The head of the 2 ← 0 band of ¹³⁸Ba³⁴S

For the ¹Σ⁺ state of ¹³⁸Ba³⁴S, let ρ = r/(2.529 Å) > 0 be the scaled bond length and z = 1 − 1/ρ. At rotational quantum number J, in cm⁻¹,

H_J = 0.09671(−d²/dρ² + J(J + 1)/ρ²) + V, V = 346200z² − 322000z³ − 835000z⁴ − 1107000z⁵ + 25000000z⁶.

The constant B = 0.09671 belongs to the reduced mass 27.255 u. V was fitted to CCSD(T)/def2-TZVPP energies from 2.27 to 2.90 Å (rms error 2 cm⁻¹ about its unrounded minimum) and made to keep a single well outside that range; the rounded numbers define H_J.

Its eigenvalues are E(v, J), v = 0, 1, …. The R branch has lines R(J) = E(2, J + 1) − E(0, J). Find a J at which they stop rising and turn back, and prove it. All claims are about this model, not about experiment.

Bounds, including derived ones, are rounded outwards (lower ones down, upper ones up). Widths come from the rounded bounds, not all of which are printed.

An uncertified grid solution has rotational constants B₀ = 0.0965613 and B₂ = 0.0959591. With m = J + 1 the lines are then near 725.61 + 0.1925204m − 0.0006022m², highest at J ≈ 158.8. The centrifugal term −4Dm³, with D = 0.09671²/346200 = 2.70×10⁻⁸, moves this to 152.51, and the grid's own lines peak at J = 149. A proof needs opposite signs for

R(149) − R(148) = E(2, 150) − E(2, 149) − E(0, 149) + E(0, 148),
R(150) − R(149) = E(2, 151) − E(2, 150) − E(0, 150) + E(0, 149).

Upper bounds alone decide neither. Sharp lower bounds up to v = 2 need a rough one on v = 3. Sturm's theorem gives V ≥ 279000z² on z < 1. This Kratzer potential has the exact levels 279000·(1 − g/n²), with g = 279000/0.09671 = 2884913.66 and n = v + ½ + √(g + (J + ½)²). Hence E(3, 148) ≥ 3249.7 (n = 1708.482671), E(3, 149) ≥ 3277.9 (n = 1708.570060), E(3, 150) ≥ 3306.3 (n = 1708.658031) and E(3, 151) ≥ 3334.9 (n = 1708.746583).

At J = 150, the 3 functions ρ^(1867 + k) exp(−1850ρ), k = 0, 1, 2, have Ritz values θ = 2355.888, 2712.908, 3067.816, rounded up. The residuals (H − θᵢ)φᵢ of the Ritz vectors have the Gram matrix

G ≈ [13.84, −4.094, 2.666; −4.094, 54.06, −10.01; 2.666, −10.01, 133.3].

The distances to 3306.3 are d = 950.4, 593.4, 238.5. Lehmann's lower bounds are the eigenvalues of the matrix form of Temple's formula,

θᵢδᵢⱼ − Gᵢⱼ/√(dᵢdⱼ) ≈ [2355.873, 0.005, −0.006; 0.005, 2712.816, 0.027; −0.006, 0.027, 3067.257],

namely E(0, 150) ≥ 2355.873, E(1, 150) ≥ 2712.816 and E(2, 150) ≥ 3067.256.

The table's first two rows take their upper bounds from ρ^1867 to ρ^1869, times exp(−1850ρ), and each later row adds one power at either end. Widths of enclosures are relative to 2B = 0.19342, the spacing of lines near the band's origin. Bounds that are not printed are kept to 7 decimals. Lehmann's times leave out optimizing the Kratzer potential and the exponents.

lower bounds | width of E(0, 150) | width of E(2, 150) | R(149) − R(148) | R(150) − R(149) | time
Kratzer | 10400% | 43600% | [−105, 105] | [−105, 105] | 200 ms
Lehmann, 3 functions | 7.8% | 290% | [−0.6, 0.6] | [−0.6, 0.6] | 30 ms
Lehmann, 5 functions | 0.0017% | 282% | [−0.6, 0.6] | [−0.6, 0.6] | 30 ms
Lehmann, 7 functions | 5.2×10⁻⁵% | 0.11% | [0.00078, 0.00123] | [−0.00061, −0.00016] | 30 ms
Lehmann, 9 functions | 5.2×10⁻⁵% | 0.0095% | [0.000984, 0.001021] | [−0.000405, −0.000366] | 40 ms
Lehmann, 11 functions | 5.2×10⁻⁵% | 5.2×10⁻⁵% | [0.0010027, 0.0010032] | [−0.0003855, −0.0003851] | 40 ms

Both signs are first decided with 7 functions. The last row gives

J | E(0, J) | E(2, J + 1) | R(J)
148 | [2298.8552651, 2298.8552652] | [3039.2717805, 3039.2717807] | [740.4165153, 740.4165156]
149 | [2327.2721038, 2327.2721039] | [3067.6896222, 3067.6896223] | [740.4175183, 740.4175185]
150 | [2355.8748000, 2355.8748001] | [3096.2919331, 3096.2919332] | [740.4171330, 740.4171332]

So the R branch of ¹³⁸Ba³⁴S turns back at J = 149, about 14.8 cm⁻¹ above the band's origin. The rigid estimate 158.8 is 10 lines too late, and the corrected one, 152.51, is 4 lines too late.

Gaps and ratios use the printed bounds unless stated. Intermediate decimals and uncertified values are each rounded from full precision, but the formula for the lines and both estimates of J use the printed constants.